Testing the pair occupations of four fermion modes

Let pᵢ = ⟨nᵢ⟩ and pᵢⱼ = ⟨nᵢnⱼ⟩, in percent. Does any state, with any mixture of particle numbers, have these values?
  (a) p₁ = 58, p₂ = 28, p₃ = 54, p₄ = 64, p₁₂ = 26, p₁₃ = 30, p₁₄ = 36, p₂₃ = 18, p₂₄ = 24, p₃₄ = 18
  (b) p₁ = 60, p₂ = 38, p₃ = 56, p₄ = 36, p₁₂ = 26, p₁₃ = 26, p₁₄ = 28, p₂₃ = 34, p₂₄ = 8, p₃₄ = 24
  (c) p₁ = 65, p₂ = 40, p₃ = 45, p₄ = 45, p₁₂ = 10, p₁₃ = 20, p₁₄ = 15, p₂₃ = 10, p₂₄ = 20, p₃₄ = 25
  (d) p₁ = 45, p₂ = 25, p₃ = 55, p₄ = 35, p₁₂ = 10, p₁₃ = 10, p₁₄ = 5, p₂₃ = 5, p₂₄ = 0, p₃₄ = 20

(a) A two-body density matrix must obey the N-representability conditions D, G and Q. Their diagonal parts say that a pair's four outcomes have nonnegative probabilities, pᵢⱼ, pᵢ − pᵢⱼ, pⱼ − pᵢⱼ and 100 − pᵢ − pⱼ + pᵢⱼ:
modes | both | first only | second only | neither
1 2 | 26 | 32 | 2 | 40
1 3 | 30 | 28 | 24 | 18
1 4 | 36 | 22 | 28 | 14
2 3 | 18 | 10 | 36 | 36
2 4 | 24 | 4 | 40 | 32
3 4 | 18 | 36 | 46 | 0
For three modes, the unknown ⟨nᵢnⱼnₖ⟩ cancels between opposite outcomes. All three agree with probability 100 − pᵢ − pⱼ − pₖ + pᵢⱼ + pᵢₖ + pⱼₖ (the T1 condition), and i alone differs with pᵢ − pᵢⱼ − pᵢₖ + pⱼₖ (T2):
modes | agree | each alone differs
1 2 3 | 34 | 20, 14, 32
1 2 4 | 36 | 20, 14, 30
1 3 4 | 8 | 10, 42, 40
2 3 4 | 14 | 4, 42, 40

All pass. But X = n₁ − n₂ + n₃ + n₄ − 1 is a whole number, so X(X − 1)/2 ≥ 0. As n² = n, its mean in percent would be
  100 − p₁ + 2p₂ − p₃ − p₄ − p₁₂ + p₁₃ + p₁₄ − p₂₃ − p₂₄ + p₃₄ = 100 − 58 + 56 − 54 − 64 − 26 + 30 + 36 − 18 − 24 + 18 = −4,
so no state has these values.

(b) For pairs:
modes | both | first only | second only | neither
1 2 | 26 | 34 | 12 | 28
1 3 | 26 | 34 | 30 | 10
1 4 | 28 | 32 | 8 | 32
2 3 | 34 | 4 | 22 | 40
2 4 | 8 | 30 | 28 | 34
3 4 | 24 | 32 | 12 | 32
For triples:
modes | agree | each alone differs
1 2 3 | 32 | 42, 4, 22
1 2 4 | 28 | 14, 32, 26
1 3 4 | 26 | 30, 34, 10
2 3 4 | 36 | 20, 6, 38

All pass. But X = n₁ − n₂ + n₃ − n₄ is a whole number, so X(X − 1)/2 ≥ 0. Its mean in percent would be
  p₂ + p₄ − p₁₂ + p₁₃ − p₁₄ − p₂₃ + p₂₄ − p₃₄ = 38 + 36 − 26 + 26 − 28 − 34 + 8 − 24 = −4,
so no state has these values.

(c) For pairs:
modes | both | first only | second only | neither
1 2 | 10 | 55 | 30 | 5
1 3 | 20 | 45 | 25 | 10
1 4 | 15 | 50 | 30 | 5
2 3 | 10 | 30 | 35 | 25
2 4 | 20 | 20 | 25 | 35
3 4 | 25 | 20 | 20 | 35
For triples:
modes | agree | each alone differs
1 2 3 | −10 | 45, 40, 25
1 2 4 | −5 | 60, 25, 20
1 3 4 | 5 | 55, 15, 25
2 3 4 | 25 | 35, 30, 10

The negative entry for modes 1, 2 and 3 rules them out. In another form, X = n₁ + n₂ + n₃ − 1 is a whole number, so X(X − 1)/2 ≥ 0. Its mean in percent would be
  100 − p₁ − p₂ − p₃ + p₁₂ + p₁₃ + p₂₃ = 100 − 65 − 40 − 45 + 10 + 20 + 10 = −10,
so no state has these values.

(d) For pairs:
modes | both | first only | second only | neither
1 2 | 10 | 35 | 15 | 40
1 3 | 10 | 35 | 45 | 10
1 4 | 5 | 40 | 30 | 25
2 3 | 5 | 20 | 50 | 25
2 4 | 0 | 25 | 35 | 40
3 4 | 20 | 35 | 15 | 30
For triples:
modes | agree | each alone differs
1 2 3 | 0 | 30, 20, 50
1 2 4 | 10 | 30, 20, 40
1 3 4 | 0 | 50, 30, 20
2 3 4 | 10 | 40, 30, 20

All pass. But X = n₁ + n₂ + n₃ + n₄ − 1 is a whole number, so X(X − 1)/2 ≥ 0. Its mean in percent would be
  100 − p₁ − p₂ − p₃ − p₄ + p₁₂ + p₁₃ + p₁₄ + p₂₃ + p₂₄ + p₃₄ = 100 − 45 − 25 − 55 − 35 + 10 + 10 + 5 + 5 + 20 = −10,
so no state has these values.